Branching on symmetry in a 2-RDM bound: 8 electrons in 6 orbitals of nitric acid

Nitric acid (HNO₃, SMILES O[N+](=O)[O-], with its heavy atoms numbered from the left). It lies in the xy plane. Bond lengths in Å: O1–N 1.39; N–O3 1.19; N–O4 1.17. We keep 8 electrons in 6 delocalized RHF/6-31G* orbitals, named by their main parts, and freeze the other 24. Filled in the mean field: 1 = σ(O1–N), 2 = πz(N–O4), 3 = σ(O1–N) + p(O3) − p(O4), 4 = p(O3) + p(O4). Empty: 5 = πz*(O3–N–O4), 6 = σ*(O1–N).

H = Σ h_pq E_pq + ½ Σ (pq|rs)(E_pq E_rs − δ_qr E_ps), where E_pq = a_p†a_q + b_p†b_q, and a and b annihilate up and down electrons. Our bounds are for this finite model, defined by these rounded integrals, with h_pq = h_qp, (pq|rs) = (qp|rs) = (rs|pq) and all others zero. Repulsion integrals under 5 were replaced by their mean field. All energies are in millihartree.
h11 = −3998, h22 = −3793, h33 = −3357, h44 = −3388, h55 = −3370, h66 = −2994, h13 = 49, h14 = −109, h16 = 365, h25 = −29, h34 = 295, h36 = 70, h46 = −95
(11|11) = 732, (11|22) = 391, (11|33) = 392, (11|44) = 342, (11|55) = 471, (11|66) = 687, (22|22) = 636, (22|33) = 425, (22|44) = 463, (22|55) = 498, (22|66) = 394, (33|33) = 467, (33|44) = 485, (33|55) = 430, (33|66) = 393, (44|44) = 527, (44|55) = 442, (44|66) = 346, (55|55) = 549, (55|66) = 479, (66|66) = 694
(12|12) = 9, (13|13) = 63, (14|14) = 25, (15|15) = 20, (16|16) = 182, (23|23) = 13, (24|24) = 16, (25|25) = 136, (26|26) = 8, (34|34) = 225, (35|35) = 9, (36|36) = 52, (45|45) = 10, (46|46) = 22, (56|56) = 24
(11|13) = 110, (11|16) = −42, (11|25) = −87, (11|36) = 67, (22|13) = −38, (22|14) = 54, (22|16) = −73, (22|25) = 92, (22|34) = −155, (22|36) = −36, (22|46) = 45, (33|13) = −31, (33|16) = −18, (33|25) = 15, (33|34) = 12, (33|36) = −34, (44|13) = −62, (44|14) = 7, (44|16) = −40, (44|25) = 41, (44|34) = −9, (44|36) = −62, (44|46) = 6, (55|13) = −16, (55|16) = −107, (55|25) = −46, (55|34) = −5, (55|36) = −23, (66|13) = 96, (66|16) = −30, (66|25) = −87, (66|36) = 72
(12|15) = −11, (12|24) = 5, (12|26) = −6, (12|56) = 13, (13|16) = 41, (13|25) = −23, (13|36) = 48, (14|25) = 32, (14|34) = −71, (14|46) = 19, (15|26) = 11, (15|56) = −18, (16|25) = 47, (16|36) = 53, (23|24) = −13, (23|35) = 5, (23|45) = −8, (24|35) = −9, (24|45) = 8, (25|34) = −101, (25|36) = −21, (25|46) = 32, (26|56) = −11, (34|46) = −66, (35|56) = −5

We want a narrow window on the energy E of the lowest singlet. Does symmetry help more than further positivity conditions? The variational 2-RDM (two-electron reduced density matrix) lower bound, or bootstrap, is a semidefinite program. Its unknowns are the one- and two-body moments (expectation values), and it minimizes ⟨H⟩ under conditions that the true state meets. The moments that it finds, the minimizer, need not be those of any state. They can be taken real, and averaged over spin rotations and the changes of orbitals' signs that leave H unchanged. We start with the sum rules ⟨N⟩ = 8, ⟨E_pq N⟩ = 8⟨E_pq⟩ and ⟨S²⟩ = 0, and with ⟨O†O⟩ ≥ 0 for every O that removes two electrons (the P condition), adds two (Q) or moves one (G). Our plan from the start is to branch on a symmetry. In the first step we compare that with some cheap conditions, and then we set a target for the gap. At each later step we try further conditions, going on to larger ones, up to a limit, if none gains much. We shortlist them by their results, and from that list keep the cheapest that meets the target, or else the cheapest that gains at least three quarters as much as the best.

For orbital 1, say, n1 = E11, m1 = 2 − n1, S1 is its spin, and z1, s1 and d1 project on zero, single and double occupation. A configuration lists the number of electrons in each orbital. The upper bound comes from a trial state, here the lowest singlet eigenvector, at −17468.628. Its main configurations, with their weights rounded down, are 222200 96.2%, 202220 1.7%, 022202 0.71%, 121202 0.26%, 212111 0.23%, 212210 0.21%. Numbers are computed in floating point unless they are called proved. Proved bounds are rounded outwards. Unproved energies and gains can be off by 1 in their last digit, as we round them so that they add up. Working uses the printed numbers, an expectation value given without working uses the unrounded moments, and a 0 may be a small number rounded.

Step 1. P, Q and G give −17470.193, which leaves a gap of 1.565. We show a few of the moments, rounded, in units of 10⁻⁴. We mostly pick ones that differ a lot from the trial state's, or that a test below depends on.
moment | meaning | trial state | minimizer
n5 | electrons in πz*(O3–N–O4) | 445 | 486
m1m2 | holes in σ(O1–N) times holes in πz(N–O4) | 29 | 66
m1n5 | holes in σ(O1–N) times electrons in πz*(O3–N–O4) | 32 | 95
n5n6 | electrons in πz*(O3–N–O4) times electrons in σ*(O1–N) | 72 | 145
E61² | a pair from σ(O1–N) to σ*(O1–N) | −1704 | −1761
E21E65 | electrons from σ(O1–N) to πz(N–O4) and from πz*(O3–N–O4) to σ*(O1–N) | −155 | −242
E51E62 | electrons from σ(O1–N) to πz*(O3–N–O4) and from πz(N–O4) to σ*(O1–N) | 25 | −256
Against the trial state, the minimizer changes the terms of H that move no electrons by +2.40. Among the others, it saves most on moving two electrons from σ(O1–N) and πz(N–O4) to πz*(O3–N–O4) and σ*(O1–N) (−1.55), then a pair from σ(O1–N) to σ*(O1–N) (−1.04), then a pair from πz(N–O4) to πz*(O3–N–O4) (−0.53).
With K = n5 + n6 electrons excited, ⟨K(K − 1)⟩/⟨K⟩ would be 1 for double excitations alone. It is 1.01 in the trial state and 1.21 in the minimizer, whose excitations come in larger bunches.

To find the numbered tests, we scan thousands of simple inequalities at the minimizer, and pick a few that it breaks, favouring short ones with a large estimated gain.

Erdahl's T2 condition is ⟨O†O + OO†⟩ ≥ 0 for any sum O of products of a creator followed by two annihilators. The three-body terms cancel.
(1) This tests the amplitude for moving two electrons from σ(O1–N) and πz*(O3–N–O4) to πz(N–O4) and σ*(O1–N) with the T2 operators u = E65a2, v = E62a5 and w = E12a2, writing (u,v) for ⟨u†v + vu†⟩.
(u,u) = ⟨n5 − ½ m2n5 + ½ m2n6 − ½ n5n6 − 2 S5·S6⟩ = 486 − ½(858) + ½(103) − ½(145) − 2(−7) = 50
(v,v) = ⟨n5 − ½ m2n5 + ½ m2n6 − ½ n5n6 − 2 S2·S6⟩ = 486 − ½(858) + ½(103) − ½(145) − 2(5) = 26
(w,w) = ⟨½ m1 + z2 − ½ m1m2⟩ = ½(207) + 188 − ½(66) = 258.5
(u,v) = ⟨−½ n5 + ¼ m2n5 − ¼ m2n6 + ¼ n5n6 − S2·S5 + S2·S6 + S5·S6⟩ = −½(486) + ¼(858) − ¼(103) + ¼(145) − (−47) + 5 + (−7) = 27
(u,w) = ⟨½ E21E65⟩ = ½(−242) = −121
(v,w) = ⟨−½ E21E65 − ½ E61E25⟩ = −½(−242) − ½(175) = 33.5
For O = 4u − 3v + 2w, (O,O) = 16(50) + 9(26) + 4(258.5) − 24(27) + 16(−121) − 12(33.5) = −918, which is impossible. The trial state gives 366. Mixing in 918/1284 ≈ 71% of the trial state would repair it, so alone it can close at most that much of the gap.

T1 is like T2, but for products of three annihilators. Braces limit O to some orbitals. Three sets in braces give the orbitals for each of O's three factors. Doublet or quartet limits O to that spin. We can ask that a few orbitals have a positive reduced density matrix, with only the electron numbers and spins that the other orbitals can complete. Its higher moments are new unknowns, shared with any other condition on those orbitals.
A condition's cost is its number of Lagrange multipliers: one for an equation or inequality, and r(r + 1)/2 for each spin block with r rows, which makes 2034 for P, Q and G. Its least eigenvalue is that of its matrix at the current minimizer, in the moments' units, with a row for each distinct product of operators. Its gain is the rise in the bound when we add it and solve again. A density matrix has a row for each allowed state. Higher moments are chosen to make the least eigenvalue as large as possible, even where kept conditions share them.
To search for good orbitals for a type of condition, we estimate the gains of many choices, solve with up to three of the most promising, and list the best. Other candidates may just take the orbitals of a numbered test. In all we solve with 10 conditions, and list 5.
condition | cost | least eigenvalue | gain
(1) alone | 1 | – | 0.123
T2 on {1,6}†{2}{2,5} | 24 | −13 | 0.139
quartet T1 on {1,2,3,4,5} | 55 | 3.2 | 0.000
density matrix of {1,3,6} | 91 | −0.68 | 0.223
quartet T2 on {1,2,3}†{1,5,6}{2,5,6} | 171 | −8.9 | 0.300

Now consider symmetry. Every term of H changes the number of electrons in {2,5} by an even amount, so an eigenstate can be taken to have a definite parity there, which is that of the number of singly occupied orbitals.
{2,5} is even in the trial state, which requires −s2 + s5 = 0. The minimizer has ⟨−s2 + s5⟩ = −84 + 67 = −17, which shows that it mixes in the other parity.

We can add the density matrix of such a set with both parities, or branch: solve once with only its even states and once with only its odd ones, and take the lower of the two bounds.
orbitals | both parities | even | odd | gain
{2,5} | −17470.193 | −17469.975 | −17237.726 | 0.218
As planned, we branch on {2,5}, which gains less than the best of the conditions above, even though we put a low cap on their cost. Adding all of T1 instead would gain 0.944 at a cost of 2695. The odd branch is already above the trial state, so only the even one needs more work, and its gap is 1.347. We set a target of 0.3. From now on, a density matrix keeps only the states that can occur in that branch.

Step 2.
moment | meaning | trial state | minimizer
d5 | πz*(O3–N–O4) doubly occupied | 185 | 205
m1n5 | holes in σ(O1–N) times electrons in πz*(O3–N–O4) | 32 | 95
n5n6 | electrons in πz*(O3–N–O4) times electrons in σ*(O1–N) | 72 | 146
E21E65 | electrons from σ(O1–N) to πz(N–O4) and from πz*(O3–N–O4) to σ*(O1–N) | −155 | −215
E51E62 | electrons from σ(O1–N) to πz*(O3–N–O4) and from πz(N–O4) to σ*(O1–N) | 25 | −135
⟨K(K − 1)⟩/⟨K⟩ is 1.21, against 1.01 in the trial state.

The negative eigenvalues of the whole T1 matrix, over spin orbitals, add up to −198 in those units, with most weight on products of the orbitals 126 (16%), 156 (16%), 255 (8%) and 125 (7%). Those of T2 add up to −1253, led by 5†16 (6%), 6†56 (5%), 2†16 (5%) and 1†16 (5%).

(2) W = 5 S2·S5 − 3 S1·S5 vanishes unless πz*(O3–N–O4) has an unpaired electron. If only orbital 2 has one too, W ≥ −15/4, and if only 1 has, W ≥ −¾. If both have, W is ½ in the quartet and −4 or 3 in the doublets. So W ≥ −4 s5.
⟨4 s5 + 5 S2·S5 − 3 S1·S5⟩ = 4(70) + 5(−52) − 3(10) = −10, which is impossible. The trial state gives 27.1.

T2′ extends T2 by letting each of its two squares add its own single annihilators, on any of the same orbitals, to O.
(3) This tests the amplitude for moving two electrons from σ(O1–N) and πz*(O3–N–O4) to πz(N–O4) and σ*(O1–N) with the T2′ operators u = E56a5, v = a2E26 and w = E21a5.
(u,u) = ⟨n5 − d5 − 2 S5·S6⟩ = 479 − 205 − 2(−6) = 286
(v,v) = ⟨m2 − z2 − 2 S2·S6⟩ = 456 − 193 − 2(8) = 247
(w,w) = ⟨m1 − ½ m1m2 − ½ m1n5 + ½ m2n5 − 2 S1·S2⟩ = 203 − ½(64) − ½(95) + ½(843) − 2(−11) = 567
(u,v) = ⟨−¼ m2n5 + S2·S5⟩ = −¼(843) + (−52) ≈ −263
(u,w) = ⟨E21E65⟩ = −215
(v,w) = ⟨½ E61E25⟩ = ½(170) = 85
For O = 5u + 5v + w, (O,O) = 25(286) + 25(247) + 567 + 50(−263) + 10(−215) + 10(85) = −558, which is impossible. The trial state gives 279. So alone it can close at most 558/837 ≈ 67% of the gap.

We solve with 13 conditions, and list 9.
condition | cost | least eigenvalue | gain
(3) alone | 1 | – | 0.090
(3) with any coefficients | 6 | −11 | 0.094
quartet T1 on {1,2,3,4} | 10 | 9650 | 0.000
density matrix of {1,5} | 15 | −0.82 | 0.003
density matrix of {1,2,5} | 33 | −1.6 | 0.053
(2) for every choice of orbitals | 120 | – | 0.013
doublet T2 on {2,5}†{1,6}{2,5} | 136 | −17 | 0.377
quartet T2 on {1,2,3}†{1,5,6}{2,5,6} | 171 | −12 | 0.472
T2 on {2,5}†{1,6}{2,5} | 172 | −17 | 0.377
We keep doublet T2 on {2,5}†{1,6}{2,5}, and the gap falls to 0.970.

Step 3.
moment | meaning | trial state | minimizer
n5 | electrons in πz*(O3–N–O4) | 445 | 471
m1n5 | holes in σ(O1–N) times electrons in πz*(O3–N–O4) | 32 | 70
n5n6 | electrons in πz*(O3–N–O4) times electrons in σ*(O1–N) | 72 | 123
E51² | a pair from σ(O1–N) to πz*(O3–N–O4) | −172 | −427
E61E52 | electrons from σ(O1–N) to σ*(O1–N) and from πz(N–O4) to πz*(O3–N–O4) | −769 | −855

The negative eigenvalues of T1 add up to −107, led by 166 (15%), 126 (12%), 156 (11%) and 255 (10%). Those of T2 add up to −826, led by 2†16 (6%), 5†16 (6%), 1†16 (5%) and 3†16 (4%).

We solve with 30 conditions, and list 11.
condition | cost | least eigenvalue | gain
quartet T1 on {1,2,3,4} | 10 | 9647 | 0.000
density matrix of {1,2} | 15 | 1.9 | 0.000
T2′ on {1,2} | 81 | 11 | 0.000
T1 on {1}{3,5,6}{1,3,5,6} | 84 | −6.8 | 0.167
doublet T2 on {1,3}†{1,2}{5,6} | 136 | −3.6 | 0.016
T2 on {1,2,3,4}†{1}{5,6} | 172 | −2.3 | 0.030
T1 on {1,3,4,6} | 220 | −6.4 | 0.191
T2 on {1,2,3}†{1,3}{5,6} | 378 | −3.6 | 0.118
T1 on {2,5}{1,2,6}{1,3,4,5} | 808 | −9.5 | 0.154
T1 on {1,3,4,5,6} | 875 | −8.6 | 0.276
T2 on {1,2,3,5,6}†{1,2}{5,6} | 1030 | −6.8 | 0.184
We keep T1 on {1,3,4,5,6}, and the gap falls to 0.694.

Step 4.
moment | meaning | trial state | minimizer
n5 | electrons in πz*(O3–N–O4) | 445 | 469
m1n5 | holes in σ(O1–N) times electrons in πz*(O3–N–O4) | 32 | 55
n5n6 | electrons in πz*(O3–N–O4) times electrons in σ*(O1–N) | 72 | 105
E61² | a pair from σ(O1–N) to σ*(O1–N) | −1704 | −1723
E61E52 | electrons from σ(O1–N) to σ*(O1–N) and from πz(N–O4) to πz*(O3–N–O4) | −769 | −832
Against the trial state, the minimizer changes the terms of H that move no electrons by +1.42. Among the others, it saves most on moving two electrons from σ(O1–N) and πz(N–O4) to πz*(O3–N–O4) and σ*(O1–N) (−0.63), then a pair from σ(O1–N) to σ*(O1–N) (−0.35), then a pair from σ(O1–N) to πz*(O3–N–O4) (−0.34).

The negative eigenvalues of T1 add up to −61, led by 126 (18%), 156 (15%), 255 (11%) and 455 (9%). Those of T2 add up to −675, led by 6†56 (5%), 1†16 (5%), 5†16 (5%) and 2†16 (4%).

We solve with 10 conditions, and list 5.
condition | cost | least eigenvalue | gain
T2 on {1,2,6}†{1}{3,5,6} | 216 | −4.2 | 0.152
doublet T2 on {1,3}†{2,5}{1,4,6} | 300 | −5.2 | 0.031
T1 on {1,6}{2,5}{1,3,4} | 308 | −3.6 | 0.044
density matrices of {1,2,3}, {1,3,4}, {1,3,5} and {1,3,6} | 342 | −0.62 | 0.154
density matrix of {1,3,5,6} | 360 | −0.66 | 0.259
We keep the density matrix of {1,3,5,6}, and the gap falls to 0.435.

Step 5.
moment | meaning | trial state | minimizer
n5 | electrons in πz*(O3–N–O4) | 445 | 455
m4n6 | holes in orbital 4 times electrons in σ*(O1–N) | 33 | 42
n5n6 | electrons in πz*(O3–N–O4) times electrons in σ*(O1–N) | 72 | 85
E52² | a pair from πz(N–O4) to πz*(O3–N–O4) | −2634 | −2652
E61E52 | electrons from σ(O1–N) to σ*(O1–N) and from πz(N–O4) to πz*(O3–N–O4) | −769 | −814

The negative eigenvalues of T1 add up to −33, led by 156 (14%), 255 (11%), 166 (10%) and 225 (9%). Those of T2 add up to −316, led by 2†16 (6%), 6†56 (4%), 6†26 (4%) and 6†25 (4%).

We solve with 20 conditions, and list 12. From a long list like this one we also drop some at random, but never the best of all.
condition | cost | least eigenvalue | gain
density matrix of {2,4,5,6} | 161 | −0.42 | 0.089
T2 on {4,6}†{2,5}{4,6} | 172 | −0.78 | 0.011
quartet T1 | 210 | 0.75 | 0.000
T1 on {1,2}{5,6}{2,4,5} | 246 | −0.64 | 0.001
density matrices of {1,2,3}, {1,3,4}, {1,3,5} and {1,3,6} | 342 | −0.14 | 0.019
density matrices of {1,2,3}, {1,3,4}, {1,4,6} and {3,4,6} | 353 | −0.14 | 0.027
doublet T2 on {1,3,4,6}†{1,3}{2,5} | 528 | −2.6 | 0.019
T2 on {1,2,3,6}†{5,6}{1,2,3,4} | 2608 | −2.1 | 0.052
all of T1 | 2695 | −5.4 | 0.120
quartet T2 on {1,3,4,5,6}†{1,3,4,5,6}{2,3,4,5,6} | 2850 | −3.4 | 0.197
T2 on {1,2,3,4,5,6}†{1,3,6}{2,5,6} | 6429 | −3.6 | 0.135
T2 on {1,2,3,4,5,6}†{1,2,5}{1,2,3,4,5,6} | 15831 | −6.2 | 0.326
The last addition has cut the gain of the density matrices of {1,2,3}, {1,3,4}, {1,3,5} and {1,3,6} from 0.154 to 0.019. We keep quartet T2 on {1,3,4,5,6}†{1,3,4,5,6}{2,3,4,5,6}, and the gap falls to 0.238.

That meets the target. Without branching, the same additions and the density matrix of {2,5} with both parities would leave 0.257. For comparison, the even branch would leave 0.525 with all of T1 at a cost of 2695, or 0.011 with all of T2′ at a cost of 30201.

For the conditions that we kept, the Lagrange multipliers write H as a constant plus terms with nonnegative expectation values (a sum-of-squares certificate, too long to print). Rounding them and the trial state, checking in exact arithmetic and rounding the result outwards proves that the odd branch is at least −17237.727, and that −17468.867 ≤ E ≤ −17468.628.
Evaluating the certificate in the trial state shows where the remaining gap is, rounded so as to add up: 0.012 in P, 0.039 in Q, 0.108 in G, 0.005 in the density matrix of {2,5}, 0.014 in T1 on {1,3,4,5,6}, 0.006 in the density matrix of {1,3,5,6} and 0.054 in quartet T2 on {1,3,4,5,6}†{1,3,4,5,6}{2,3,4,5,6}. The other condition has under 0.001.